⁶⁶As in the f7/2–p3/2–p1/2–f5/2 shell model with a surface delta force

⁶⁶As is modelled as 13 protons and 13 neutrons outside an inert ⁴⁰Ca core, in the finite basis of the orbits 0f7/2, 1p3/2, 1p1/2 and 0f5/2 at ε = 0, 2.1, 4 and 6.5 MeV. They interact only through the surface delta force −4πA δ(Ω₁₂), with all radial integrals set to 1 and A = 0.8 MeV for pairs of isospin 0 and 0.5 MeV for isospin 1. Bound the ground-state energy E, the lowest of 4.2×10⁸ levels.

Bounds are rounded outwards (lower ones down, upper ones up). Gaps come from the printed numbers, and each set of other percentages is rounded to sum to 100%, counting any unlisted rest.

Some diagonal elements of the interaction V, in MeV:
p1/2–p1/2, J = 0, 1: −0.50, −0.80
p1/2–f5/2, J = 2, 3: −0.64, −1.60 (T = 0) and −0.60, 0 (T = 1)
f5/2–f5/2, J = 0…5: −1.50, −1.30, −0.34, −0.73, −0.14, −1.14
Between J = 0 pairs in f7/2, p3/2, p1/2, f5/2, V ≈ [−2.00, −1.41, −1.00, −1.73; −1.41, −1.00, −0.71, −1.22; −1.00, −0.71, −0.50, −0.87; −1.73, −1.22, −0.87, −1.50].

Average over all determinants of protons (f7/2)⁸ (p3/2)⁴ (p1/2)¹, neutrons (f7/2)⁸ (p3/2)⁴ (p1/2)¹. Pair counts times means of the unrounded V, isospin 0 then 1, are 36·(−1.0667) + 84·(−0.2857) for f7/2–f7/2, 32·(−1.2000) + 96·(−0.2500) for f7/2–p3/2, 8·(−1.2000) + 24·(−0.2500) for f7/2–p1/2, 10·(−0.9600) + 18·(−0.3333) for p3/2–p3/2, 4·(−1.2000) + 12·(−0.2500) for p3/2–p1/2 and 0.75·(−0.8000) + 0.25·(−0.5000) for p1/2–p1/2. With Σε = 24.8, this centroid gives E ≤ −139.72.

H is the sum over 325 pairs of V + (ε₁ + ε₂)/25, whose lowest eigenvalues, with their (J, T), are at least −7.781 (1, 0), −5.189 (3, 0), −5.078 (2, 0), −5.004 (1, 0), −4.788 (0, 1), −3.122 (2, 1), −3.073 (5, 0), −2.897 (4, 0) and −2.759 (3, 0). So E ≥ 325·(−7.781) ≥ −2528.83. By Yang's bound one pair state holds at most 26·16/(2·40) = 26/5 pairs, so filling the multiplets gives E ≥ (78/5)·(−7.781) + (182/5)·(−5.189) + 26·(−5.078) + (78/5)·(−5.004) + (78/5)·(−4.788) + 78·(−3.122) + (286/5)·(−3.073) + (234/5)·(−2.897) + (169/5)·(−2.759) ≥ −1243.18.

Minimizing ⟨H⟩ over two-body density matrices that obey necessary conditions gives a lower bound. Coupled to good angular momentum, the matrix has 195 entries. D, Q and G require ⟨O†O⟩ ≥ 0 for O = aa, a†a† and a†a, and T1 and T2 require ⟨O†O + OO†⟩ ≥ 0 for a†a†a† and a†a†a, in blocks labelled by the rank and isospin of O. Where a row's optimum clearly violates a block not yet imposed, one is named.
conditions | blocks, largest size | E ≥ | gap | violated eigenvalue | time
D | 14, 8 | −2528.63 | 34673% | G(0, 1): −16 | 40 ms
DQ | 28, 8 | −773.66 | 9128% | G(0, 1): −4.2 | 0.1 s
DG | 30, 13 | −175.17 | 416% | Q(2, 0): −0.27 | 0.2 s
DQG | 44, 13 | −173.78 | 396% | T2(3/2, 1/2): −0.22 | 0.2 s
+T1 | 63, 61 | −173.49 | 392% | T2(3/2, 1/2): −0.20 | 2 s
+T2 | 84, 183 | −162.38 | 230% | – | 36 s
From above, Hartree–Fock (1 s) gives −146.59. So −162.38 ≤ E ≤ −146.59 MeV, with the lower bound from the +T2 row, whose own certificate isn't printed. Gaps to that upper bound are shares of 6.87 MeV, the trial state's gain below the centroid, and include that state's own error.

In the trial state, the DQG certificate's squares make up its gap of 27.19 MeV (G 94%, Q 6%). Of its 16 G blocks, these matter most. Listed, from unrounded values, are the lowest eigenvalue at the DQ optimum, the MeV lost if the block is dropped, its squares' value in the trial state, and the main transitions in its leading square.
block | eigenvalue | loss | value | transitions
(0, 1) | −4.21 | 25 | 0.20 | 44% f7/2→f7/2, 35% f5/2→f5/2, 14% p3/2→p3/2
(2, 1) | −4.21 | 22 | 2.98 | 24% p3/2→f7/2, 15% f5/2→f7/2, 14% f5/2→p1/2
(1, 1) | −1.26 | 9.7 | 3.88 | 42% f5/2→f7/2, 18% f7/2→f7/2, 12% f7/2→f5/2
(1, 0) | −4.21 | 8.5 | 2.91 | 51% f7/2→f7/2, 41% f5/2→f5/2, 5% f5/2→f7/2
(3, 0) | −4.21 | 7.6 | 2.40 | 28% f7/2→f7/2, 24% f5/2→f7/2, 23% f5/2→f5/2
(4, 1) | −4.20 | 5.0 | 1.27 | 32% f5/2→p3/2, 24% p1/2→f7/2, 23% f5/2→f7/2
(3, 1) | −4.19 | 4.9 | 5.89 | 17% p3/2→p3/2, 15% f7/2→p1/2, 14% p3/2→f7/2
(2, 0) | −4.20 | 2.8 | 1.21 | 38% f5/2→f7/2, 9% p3/2→f5/2, 8% p1/2→p3/2

The orbits' occupations (uncertified), and the number of pairs in the fullest J = 0 isotriplet, with I the total spin:
optimum | f7/2 | p3/2 | p1/2 | f5/2 | pairs | ⟨I²⟩
DQ | 10.59 | 5.23 | 2.58 | 7.59 | 0.97 | −1440.2
DQG | 11.14 | 4.97 | 2.74 | 7.15 | 2.81 | 0.2
+T1 | 11.09 | 5.01 | 2.76 | 7.14 | 2.92 | 0.3
+T2 | 13.11 | 5.43 | 2.77 | 4.69 | 2.90 | 5.3
Hartree–Fock | 13.78 | 5.33 | 2.97 | 3.92 | 2.36 | 59.4

With ⟨H⟩ ≤ −146.59 added, the last rung proves that the lowest state has, on average, 8.99 to 16.00 nucleons in f7/2, 1.49 to 8.00 in p3/2, 0.00 to 4.00 in p1/2 and 0.15 to 9.37 in f5/2.